A stack of four layers of electrons and holes

Fermions with the Coulomb interaction fill parallel planes, each with density 1/(πr_s²) and a neutralizing background in that plane, with no tunnelling. In Hartree units, we bound the ground-state energy per particle, ε, for d = 5, 10 and 30.

Layer | Height z | Charge | r_s | Flavours | Principal masses
1 | 0 | −1 | 10 | 6 | 5
2 | d | 1 | 10 | 4 | 2, 18
3 | 2d | −1 | 8 | 2 | 1
4 | 3d | −1 | 8 | 2 | 1

Bounds on ε are rounded outwards (lower ones down, upper ones up). Gaps and the trial's gain come from the printed numbers.

A layer with ν flavours has kinetic energy at least t = 1/(ν m r_s²), and its Fermi sea has the exchange energy −8/(3π√ν r_s), with m the masses' geometric mean and exchange reduced by the ellipse. From above, each layer is independently a sea, a polarized sea or a crystal (a polarized determinant of Gaussians on a triangular lattice). Let x be its share of the particles.

Layer | Share x | t | Exchange | Best state | Kinetic | Potential
1 | 16/82 | 0.000333 | −0.0347 | crystal | 0.00656 | −0.1041
2 | 16/82 | 0.000417 | −0.0394 | crystal | 0.00769 | −0.1028
3 | 25/82 | 0.00781 | −0.0750 | crystal | 0.0224 | −0.1179
4 | 25/82 | 0.00781 | −0.0750 | crystal | 0.0224 | −0.1179
So Σxt = 0.0049 and ε ≤ −0.095.

From below (Onsager, Lieb–Narnhofer), smear each charge of layer i, and its background, over a ball of radius Rᵢ, and let zᵢⱼ be the layers' distances. By Newton's theorem that can only lower repulsion, and leaves attraction alone if Rᵢ + Rⱼ ≤ zᵢⱼ. The smeared energy is positive, once the self-energies 3x/(5R) are added. A sheet's potential is −2πn|z|, so unsmearing the backgrounds costs xᵢ⟨|zᵢⱼ + h − h′| − zᵢⱼ⟩/r_s,j² for each ordered pair of layers, h and h′ being heights in their balls. Within a layer that's 18xR/(35r_s²). For hollow shells 3/5 and 18/35 become 1/2 and 2/3.

d = 5 | 1 | 2 | 3 | 4
R | 3.02 | 1.98 | 3.02 | 7.2
R/r_s | 0.30 | 0.20 | 0.38 | 0.90
self-energy | 0.0388 | 0.0591 | 0.0606 | 0.0254
own background | 0.0030 | 0.0020 | 0.0074 | 0.0176
Opposite charges about touch for 1–2 (3.02 + 1.98 ≤ 5) and 2–3 (1.98 + 3.02 ≤ 5). The overlap 3–4 (3.02 + 7.2 > 5) costs 0.0018. So ε ≥ 0.0049 − 0.1839 − 0.0300 − 0.0018, which certifies −0.211.

d = 10 | 1 | 2 | 3 | 4
R | 5.8 | 4.2 | 5.8 | 8.4
R/r_s | 0.58 | 0.42 | 0.73 | 1.1
self-energy | 0.0202 | 0.0279 | 0.0315 | 0.0218
own background | 0.0058 | 0.0042 | 0.0142 | 0.0206
Opposite charges about touch for 1–2 (5.8 + 4.2 ≤ 10) and 2–3 (4.2 + 5.8 ≤ 10). The overlap 3–4 (5.8 + 8.4 > 10) costs 0.0002. So ε ≥ 0.0049 − 0.1014 − 0.0448 − 0.0002, which certifies −0.142.

d = 30 | 1 | 2 | 3 | 4
R | 10.8 | 10.8 | 8.6 | 8.6
R/r_s | 1.1 | 1.1 | 1.1 | 1.1
self-energy | 0.0108 | 0.0108 | 0.0213 | 0.0213
own background | 0.0108 | 0.0108 | 0.0211 | 0.0211
No two layers' balls overlap. So ε ≥ 0.0049 − 0.0642 − 0.0638, which certifies −0.124.

ε ≥ | d = 5 | d = 10 | d = 30
equal shells | −0.218 (R = 2.5) | −0.140 (R = 5) | −0.129 (R = 7.5)
unequal shells | −0.191 | −0.137 | −0.129
unequal balls | −0.211 | −0.142 | −0.124
best gap/0.100, the trial's gain over Σxt | 96% | 42% | 29%